A particle in a dodecomino

· A B C D
· E F G ·
· H I · ·
J K L · ·

A to L are unit squares. Bound the lowest eigenvalue λ of the continuum −∇² in the lettered region, with ψ = 0 on its walls. Is the five-point finite-difference eigenvalue a bound here?

Bounds are rounded outwards (lower ones down, upper ones up). Gaps and percentages come from the printed bounds.

Enlarging the region lowers λ, so the enclosing 5×4 box gives λ ≥ π²(1/25 + 1/16) ≥ 1.011. Rounding it into a disc of the same area 12 also lowers it (Faber–Krahn), so λ ≥ 2.4048²π/12 ≥ 1.514. Along a wall-to-wall chord of length ℓ, the kinetic energy is at least π²/ℓ² per unit probability. Summed over the axis-parallel chords through a point, 1/ℓ² is 1/16 + 1/16 = 1/8 in A and B; 1/16 + 1/9 = 25/144 in E, F, K and L; 1/16 + 1/4 = 5/16 in C, H and I; 1/9 + 1/4 = 13/36 in G; 1/16 + 1 = 17/16 in D; 1/9 + 1 = 10/9 in J. So λ ≥ π²/8 ≥ 1.233.

The inscribed 2×4 rectangle ABEFHIKL gives λ ≤ 5π²/16 ≤ 3.085. A better trial state mixes the normalized ground states of two rectangles, each extended by zero: u₁ on ABEFHIKL (2×4, level 3.085) and u₂ on ABCEFG (3×2, level 3.565). Where they overlap, (∫uᵢuⱼ, ∫∇uᵢ·∇uⱼ) is (0.486, 0.834) for u₁u₂. These are rounded to the safe side, and ψ = 5u₁ + 3u₂ has ∫ψ² ≥ 48.58 and ∫|∇ψ|² ≤ 134.23, so λ ≤ 2.764.

Hersch's method gives each shared edge its own number p, and adds p∫ψ² over that edge to the energy on one side and −p∫ψ² on the other, which changes nothing in total. Each square then separates into intervals with these Robin coefficients at their ends (∞ at walls), and λ is at least the lowest square's level. The table gives each interval's two coefficients and its ground state, with rounded constants and coordinates measured within the square, and adds up the exact levels, each rounded down.

square | x ends: ground state | y ends: ground state | level ≥
A | (∞, −0.52): sin(1.14x) | (−0.61, ∞): sin(1.04(1−y)) | 1.309 + 1.082 = 2.391
B | (0.52, 0.56): cos(0.995x − 0.48) | (−0.49, ∞): sin(1.18(1−y)) | 0.989 + 1.382 = 2.371
C | (−0.56, 2.76): sin(0.611(1−x) + 0.22) | (−0.22, ∞): sin(1.42(1−y)) | 0.373 + 2.007 = 2.380
D | (−2.76, ∞): sinh(2.74(1−x)) | (∞, ∞): sin(πy) | −7.491 + 9.869 = 2.378
E | (∞, −0.39): sin(1.27x) | (0.22, 0.61): cos(0.864y − 0.25) | 1.622 + 0.746 = 2.368
F | (0.39, 1.16): cos(1.13x − 0.33) | (0.73, 0.49): cos(1.05y − 0.61) | 1.277 + 1.095 = 2.372
G | (−1.16, ∞): sinh(0.704(1−x)) | (∞, 0.22): sin(1.70y) | −0.496 + 2.888 = 2.392
H | (∞, −0.18): sin(1.45x) | (0.7, −0.22): cos(0.529y − 0.92) | 2.093 + 0.280 = 2.373
I | (0.18, ∞): sin(1.68(1−x)) | (0.95, −0.73): sinh(0.665y + 0.87) | 2.814 − 0.443 = 2.371
J | (∞, −2.76): sinh(2.74x) | (∞, ∞): sin(πy) | −7.491 + 9.869 = 2.378
K | (2.76, 0.11): sin(1.24x + 0.42) | (∞, −0.7): sin(0.921y) | 1.532 + 0.847 = 2.379
L | (−0.11, ∞): sin(1.50(1−x)) | (∞, −0.95): sin(0.385y) | 2.242 + 0.148 = 2.390

Hence λ ≥ 2.368, set by E. Subdividing tightens this. Each row below uses the optimal p on its grid for the lower bound, and Rayleigh–Ritz with piecewise biquadratic functions for the upper one. Graded parts grow as 1:3:5:… from both ends.

parts per side | numbers p | functions | lower | upper | gap/upper | time
1 | 15 | 31 | 2.375 | 2.543 | 6.6% | 5 ms
2 equal | 78 | 157 | 2.442 | 2.522 | 3.2% | 10 ms
4 equal | 348 | 697 | 2.479 | 2.515 | 1.4% | 30 ms
8 equal | 1464 | 2929 | 2.497 | 2.513 | 0.64% | 0.1 s
8 graded | 1464 | 2929 | 2.5029 | 2.5114 | 0.34% | 90 ms
16 graded | 6000 | 12001 | 2.5086 | 2.5111 | 0.10% | 0.5 s

The certificate's 2.368 closes 86% of the gap between Faber–Krahn's 1.514 and the upper bound 2.5111.

On a box, the five-point Laplacian always underestimates λ. On this region it gives, in floating point:

spacing | inner points | eigenvalue | verdict
1/2 | 31 | 2.5248 | too high
1/3 | 82 | 2.5329 | too high
1/4 | 157 | 2.5310 | too high
1/6 | 379 | 2.5258 | too high
1/8 | 697 | 2.5223 | too high
1/12 | 1621 | 2.5184 | too high
1/16 | 2929 | 2.5163 | too high
1/24 | 6697 | 2.5143 | too high

So it is not a lower bound here.